Bounds on the magnetization of the Hubbard model on a chain with four-rings and four sites per cell at n = 1/2

Spin-½ electrons move on an infinite one-dimensional lattice with sites A, B, C and D in each cell. Each cell's bonds, with the far end's cell offset in brackets, are of four types:
  α: A–D
  β: B–C, C–B(1)
  γ: B–D
  δ: B–D(1), D–B(1)
Coordination numbers are 1 for A, 5 for B, 2 for C, and 4 for D.

  H = −Σ_bonds t T_ij + Σ_sites U d_i,

with T_ij = Σ_σ (c†_iσ c_jσ + h.c.), n_i = n_i↑ + n_i↓ and d_i = n_i↑ n_i↓. Here t = 1 and U = 10. There are n = 1/2 electrons per site, or 2 per cell. Let m be twice the total Sᶻ per site, and e(m) the lowest energy per site at that m. How large can m be in a ground state, with and without a field term −b m?

Bounds are rounded outwards (lower ones down, upper ones up), and the lines' intercepts down. Percentages come from the printed numbers, and the percentage of saturation is rounded up.

Lower bounds come from Anderson's argument. In a symmetry-averaged state equivalent terms have equal means, so one cell of H − μ Σ n_i − 2bSᶻ has the same mean as any cluster operator h with the same total coefficient for each type of term. That mean is at least the lowest level of h over all particle numbers, or the sum of these if several clusters share h. The coefficients are optimized on the sites B0 C0 D0 B1 (I) and A0 B0 D0 B1 (II), and then on B0 C0 A1 B1 C1 D1 B2, there with T_ij and S_i·S_j allowed on further pairs (S_i the spin at i), in 2 s a point. Sites are named by position, so B1 is site B of cell 1. Upper bounds are from matrix-product states of bond dimension up to 56. The gap between the two is given relative to the energy 0.807 that the lowest trial state gains over uncorrelated sites, filled at random so as to minimize just the on-site terms. These have energy 0.

At m = 1/8, with sites numbered from 1 as listed, the coefficients on four sites, at μ = −0.51 and b = 0.66, round to
  h on I = −0.75 T_12 − 1.25 T_24 − 0.35 T_13 − 0.88 T_34 + 1.99 d_1 + 4.94 d_4 + 10 d_2 + 2.69 d_3 − 0.17 n_1 + 0.22 n_4 + 0.51 n_2 − 0.11 n_3 − 0.29 Sᶻ_1 − 0.13 Sᶻ_4 − 1.32 Sᶻ_2 − 0.8 Sᶻ_3.
  h on II = −T_13 − 0.65 T_23 − 1.12 T_34 + 10 d_1 + 0.82 d_2 + 2.25 d_4 + 7.31 d_3 + 0.51 n_1 + 0.12 n_2 + 0.34 n_4 + 0.62 n_3 − 1.32 Sᶻ_1 − 0.45 Sᶻ_2 − 0.45 Sᶻ_4 − 0.52 Sᶻ_3.
With 0, 1, 2, … electrons the lowest levels are about 0.00, −1.86, −2.510, −2.513, −1.80, 0.13, 3.42, 9.04, 20.52 on I; 0.00, −1.48, −1.602, −1.602, −1.01, 0.46, 3.92, 12.07, 23.56 on II. The proved minima give e ≥ [−2.5127 − 1.6024 − 0.51 × 2 + 0.66 × 0.5]/4 ≥ −1.202. A separate certificate, not shown, has less rounded coefficients, and its own minima over all particle numbers give −1.200.

At m = 3/8, the coefficients on four sites, at μ = −1.06 and b = 1.06, round to
  h on I = −0.76 T_12 − 1.24 T_24 − 0.65 T_13 − 1.05 T_34 + 2.09 d_1 + 5.75 d_4 + 10 d_2 + 3.15 d_3 + 0.37 n_1 + 0.35 n_4 + 1.06 n_2 + 0.82 n_3 − 0.75 Sᶻ_1 − 0.71 Sᶻ_4 − 2.12 Sᶻ_2 − 1.64 Sᶻ_3.
  h on II = −T_13 − 0.35 T_23 − 0.95 T_34 + 10 d_1 − 0.02 d_2 + 2.18 d_4 + 6.85 d_3 + 1.06 n_1 + 0.13 n_2 + 0.21 n_4 + 0.24 n_3 − 2.12 Sᶻ_1 − 0.25 Sᶻ_2 − 0.41 Sᶻ_4 − 0.48 Sᶻ_3.
The levels are about 0.00, −1.910, −1.918, −1.915, −0.49, 2.32, 7.00, 13.74, 26.19 on I; 0.00, −1.422, −1.419, −1.414, −1.27, −0.36, 2.64, 9.97, 22.29 on II. The proved minima give e ≥ [−1.9179 − 1.4218 − 1.06 × 2 + 1.06 × 1.5]/4 ≥ −0.968. A separate certificate with less rounded coefficients gives −0.965.

The table's other lower bounds, including all those on 7 sites, come from separate certificates that are not shown. Unless stated otherwise, what follows uses the better lower bound in each row. Full polarization is m = 1/2. Each certificate holds at every m, as a line of slope b below e(m).
m | lower bound, 4 sites | lower bound, 7 sites | upper bound | gap | the better bound's line
0 | −1.243 | −0.963 | −0.807 | 19% | −0.963
1/8 | −1.200 | −0.963 | −0.806 | 19% | −0.963
1/6 | −1.169 | −0.963 | −0.806 | 19% | −0.964 + 0.006m
1/4 | −1.095 | −0.950 | −0.802 | 18% | −1.078 + 0.509m
1/3 | −1.009 | −0.902 | −0.783 | 15% | −1.107 + 0.613m
3/8 | −0.965 | −0.875 | −0.767 | 13% | −1.168 + 0.781m
1/2 | −0.832 | −0.775 | −0.689 | 11% | –
At full polarization any large enough b will do, so no line is listed.

Without a field, no line may lie above a trial energy at the ground state's m. Here the state with m = 0 reaches −0.807, so m ≤ (−0.807 + 1.168)/0.781 ≤ 0.47. That is 94% of saturation at most. By convexity and spin reversal e(0) is the minimum, so full polarization costs at least −0.775 + 0.807 = 0.032 and at most −0.689 + 0.963 = 0.274 per site. To beat the state with m = 1/4, saturation needs b ≥ (−0.775 + 0.802)/0.25 ≥ 0.108.

In a field, m minimizes e − bm. A line a + sm and a trial value Φ of e − bm then require a + (s − b)m ≤ Φ.
  At b = 0.6 the state with m = 3/8 reaches −0.992, so m ≥ (−0.992 + 0.963)/(0 − 0.6) ≥ 0.04.
  At b = 0.2, 0.3 or 0.5 the table's lines give no useful limit on m.

Convexity also brackets the field that holds a given m between chords (lower limits under 0.01 are left out):
  m = 1/8: b ≤ (−0.689 + 0.963)/0.375 ≤ 0.74
  m = 1/6: b ≤ (−0.689 + 0.963)/(1/3) ≤ 0.83
  m = 1/4: b ≤ (−0.689 + 0.950)/0.25 ≤ 1.05
  m = 1/3: b ≤ (−0.689 + 0.902)/(1/6) ≤ 1.28
  m = 3/8: b ≤ (−0.689 + 0.875)/0.125 ≤ 1.49